Order of two Bloch levels at k = (0, 1, 0) in a body-centred orthorhombic lattice with space group Ibam

A particle in the infinite continuum has H = −∇² + V, with

V = C₁ + 1.5 C₂
C₁ = sin x sin 2y cos z
C₂ = sin 2x sin y cos z

The coordinates are the phases bᵢ·r of the conventional cell's reciprocal basis, so ∇² = ∂x² + 0.75∂y² + 1.25∂z², with energies in units of ħ²b₁²/2m. Reciprocal vectors G = (h, j, l) have integer entries with h + j + l even, and |G|² = h² + 0.75j² + 1.25l².

At Bloch vector k = (0, 1, 0), sector A is even under (x, y, z) → (−x, y, z + π), (x, −y, −z + π) and (x, y, −z). Sector B is even under (−x, y, z + π) and (x, y, −z), and odd under (x, −y, z + π). Bound their lowest levels, E_A and E_B, and Δ = E_B − E_A.

Bounds are rounded outwards (lower ones down, upper ones up). Percentages, and bounds on Δ for this V, come from the printed numbers.

Term by term V ≥ −(1×1 + 1.5×1) = −2.5, and subdividing the cell proves V ≥ v = −1.95.

Sector A has symmetrized waves of kinetic energy 0.75, 1, 3, …, of which 19 are needed.

function | kinetic energy t | mean square
f₁ = cos y | 0.75 | 1/2
f₂ = cos x | 1 | 1/2
f₃ = sin x sin y cos z | 3 | 1/8
f₄ = cos x cos 2y | 4 | 1/4
f₅ = cos 2x cos y | 4.75 | 1/4
f₆ = cos y cos 2z | 5.75 | 1/4
f₇ = cos x cos 2z | 6 | 1/4
f₈ = cos 3y | 6.75 | 1/2
f₉ = sin 2x sin 2y cos z | 8.25 | 1/8
f₁₀ = cos 3x | 9 | 1/2
f₁₁ = sin x sin 3y cos z | 9 | 1/8
f₁₂ = cos x cos 2y cos 2z | 9 | 1/8
f₁₃ = cos 2x cos y cos 2z | 9.75 | 1/8
f₁₄ = cos 2x cos 3y | 10.75 | 1/4
f₁₅ = cos 3y cos 2z | 11.75 | 1/4
f₁₆ = cos 3x cos 2y | 12 | 1/4
f₁₇ = cos 3x cos 2z | 14 | 1/4
f₁₈ = cos 2x cos 3y cos 2z | 15.75 | 1/8
f₁₉ = cos 3x cos 2y cos 2z | 17 | 1/8

C₁f₁ = (1/2) f₃ + (1/2) f₁₁
C₂f₁ = (1/2) f₉
Vf₁ = 0.5 f₃ + 0.75 f₉ + 0.5 f₁₁
C₁f₃ = (1/8) f₁ − (1/8) f₅ + (1/8) f₆ − (1/8) f₈ − (1/8) f₁₃ + (1/8) f₁₄ − (1/8) f₁₅ + (1/8) f₁₈
C₂f₃ = (1/8) f₂ − (1/8) f₄ + (1/8) f₇ − (1/8) f₁₀ − (1/8) f₁₂ + (1/8) f₁₆ − (1/8) f₁₇ + (1/8) f₁₉
Vf₃ = 0.125 f₁ + 0.1875 f₂ − 0.1875 f₄ − 0.125 f₅ + 0.125 f₆ + 0.1875 f₇ − 0.125 f₈ − 0.1875 f₁₀ − 0.1875 f₁₂ − 0.125 f₁₃ + 0.125 f₁₄ − 0.125 f₁₅ + 0.1875 f₁₆ − 0.1875 f₁₇ + 0.125 f₁₈ + 0.1875 f₁₉

So f₁ has energy θ = 0.75, and squared couplings (after normalization) w₃ = 0.5²/4 = 0.0625, w₉ = 0.75²/4 = 0.140625 and w₁₁ = 0.5²/4 = 0.0625. Orthogonal to f₁ and f₃, H ≥ t + v ≥ 1 − 1.95 = −0.95. So E = −0.99 is a lower bound if the Schur complement of H − E on f₁ and f₃ is nonnegative. Each other function lowers that by at most the product of its couplings over t + v − E, which leaves 1/2 × [[a, b], [b, c]], with
a = 1.74 − 0.140625/7.29 − 0.0625/8.04 ≥ 1.712
c = 0.9975 − (9/256)/0.04 − (9/512)/3.04 − 0.0078125/3.79 − 0.0078125/4.79 − (9/512)/5.04 − 0.015625/5.79 − (45/1024)/8.04 − (1/256)/8.79 − 0.0078125/9.79 − 0.0078125/10.79 − (9/512)/11.04 − (9/512)/13.04 − (1/256)/14.79 − (9/1024)/16.04 ≥ 0.091
b = 0.125
As a > 0 and ac ≥ b², E_A ≥ −0.99. From above, f₁ + u f₃ has energy (0.75 + 0.25 u + 0.75 u²)/(1 + 0.25 u²), and u = −0.22 gives E_A ≤ 0.73.

Sector B starts at t = 0.75, 3, 4, …, of which twelve are needed.

function | t | mean square
g₁ = sin y | 0.75 | 1/2
g₂ = sin x cos y cos z | 3 | 1/8
g₃ = cos x sin 2y | 4 | 1/4
g₄ = sin 2x cos z | 5.25 | 1/4
g₅ = sin y cos 2z | 5.75 | 1/4
g₆ = sin 2x cos 2y cos z | 8.25 | 1/8
g₇ = sin x cos 3y cos z | 9 | 1/8
g₈ = cos x sin 2y cos 2z | 9 | 1/8
g₉ = cos 3x sin 2y | 12 | 1/4
g₁₀ = cos 4x sin y | 16.75 | 1/4
g₁₁ = cos 3x sin 2y cos 2z | 17 | 1/8
g₁₂ = cos 4x sin y cos 2z | 21.75 | 1/8

C₁g₁ = (1/2) g₂ − (1/2) g₇
C₂g₁ = (1/2) g₄ − (1/2) g₆
Vg₁ = 0.5 g₂ + 0.75 g₄ − 0.75 g₆ − 0.5 g₇
C₁g₄ = (1/4) g₃ + (1/4) g₈ − (1/4) g₉ − (1/4) g₁₁
C₂g₄ = (1/4) g₁ + (1/4) g₅ − (1/4) g₁₀ − (1/4) g₁₂
Vg₄ = 0.375 g₁ + 0.25 g₃ + 0.375 g₅ + 0.25 g₈ − 0.25 g₉ − 0.375 g₁₀ − 0.25 g₁₁ − 0.375 g₁₂

Here θ = 0.75, and w₂ = 0.5²/4 = 0.0625, w₄ = 0.75²/2 = 0.28125, w₆ = 0.75²/4 = 0.140625 and w₇ = 0.5²/4 = 0.0625. Keeping g₁ and g₄, with E = 0.533 below 3 − 1.95:
a = 0.217 − 0.0625/0.517 − 0.140625/5.767 − 0.0625/6.517 ≥ 0.0621
c = 2.3585 − 0.03125/1.517 − 0.0703125/3.267 − 0.015625/6.517 − 0.03125/9.517 − 0.0703125/14.267 − 0.015625/14.517 − (9/256)/19.267 ≥ 2.3028
b = 0.375
As a > 0 and ac ≥ b², E_B ≥ 0.533. From above, g₁ + u g₄ has energy (0.75 + 0.75 u + 2.625 u²)/(1 + 0.5 u²), and u = −0.16 gives E_B ≤ 0.689.

So far −0.197 ≤ Δ ≤ 1.679, which leaves the order open. Now let P project on a sector's n functions of least kinetic energy, listed above or not. Ritz's upper bound ignores the rest. Schur's lower bound keeps the couplings to them, but lowers V to −1.95 among them. Aronszajn's lowers W = V + 1.95 ≥ 0 to WP(PWP)⁻¹PW, and also bounds the second level, which Temple's inequality needs.

sector | n | Ritz (upper) | Schur | Aronszajn | Temple | (upper − best lower)/splitting | time
A | 1 | 0.75 | −0.96 | −0.96 | no bound | 3500% | 4 ms
A | 3 | 0.716 | 0.671 | 0.672 | −0.501 | 90% | 5 ms
A | 7 | 0.715 | 0.671 | 0.673 | −0.489 | 86% | 4 ms
A | 16 | 0.68208 | 0.68156 | 0.68157 | 0.65587 | 1.0% | 6 ms
A | 36 | 0.681664 | 0.681631 | 0.681631 | 0.678702 | 0.068% | 9 ms
A | 80 | 0.68163389 | 0.68163386 | 0.68163386 | 0.68163090 | 6.1×10⁻⁵% | 19 ms
B | 1 | 0.75 | 0.50 | 0.52 | −0.55 | 471% | 5 ms
B | 3 | 0.73 | 0.58 | 0.59 | 0.47 | 287% | 5 ms
B | 7 | 0.661 | 0.624 | 0.625 | 0.563 | 74% | 4 ms
B | 17 | 0.63326 | 0.63271 | 0.63272 | 0.62957 | 1.1% | 6 ms
B | 38 | 0.632786 | 0.632774 | 0.632774 | 0.632661 | 0.025% | 10 ms
B | 84 | 0.63277501 | 0.63277496 | 0.63277496 | 0.63277427 | 0.00010% | 20 ms

Hence −0.04885893 ≤ Δ ≤ −0.04885885, and B is lower. Among all the levels at this k (uncertified), E_A is band 2 and E_B is band 1.

First-order perturbation theory gives Δ = 0, missing the splitting. Second order gives 0.75 − 0.0625/2.25 − 0.140625/7.5 − 0.0625/8.25 ≈ 0.69590 for A, which is provably too high, by about 29% of |Δ|. For B it gives 0.75 − 0.0625/2.25 − 0.28125/4.5 − 0.140625/7.5 − 0.0625/8.25 ≈ 0.63340, which is provably too high, by about 1.3% of |Δ|.

By Hellmann–Feynman, ⟨C⟩ is a level's slope in that term's amplitude. Every term has mean 0 in f₁ and g₁. The means in the converged states are uncertified, and the last column is proved.

term | mean in state A | in state B | Δ without the term
C₁ | −0.09 | −0.07 | [−0.0622, −0.0621]
C₂ | −0.05 | −0.11 | [−0.000001, 0.000001]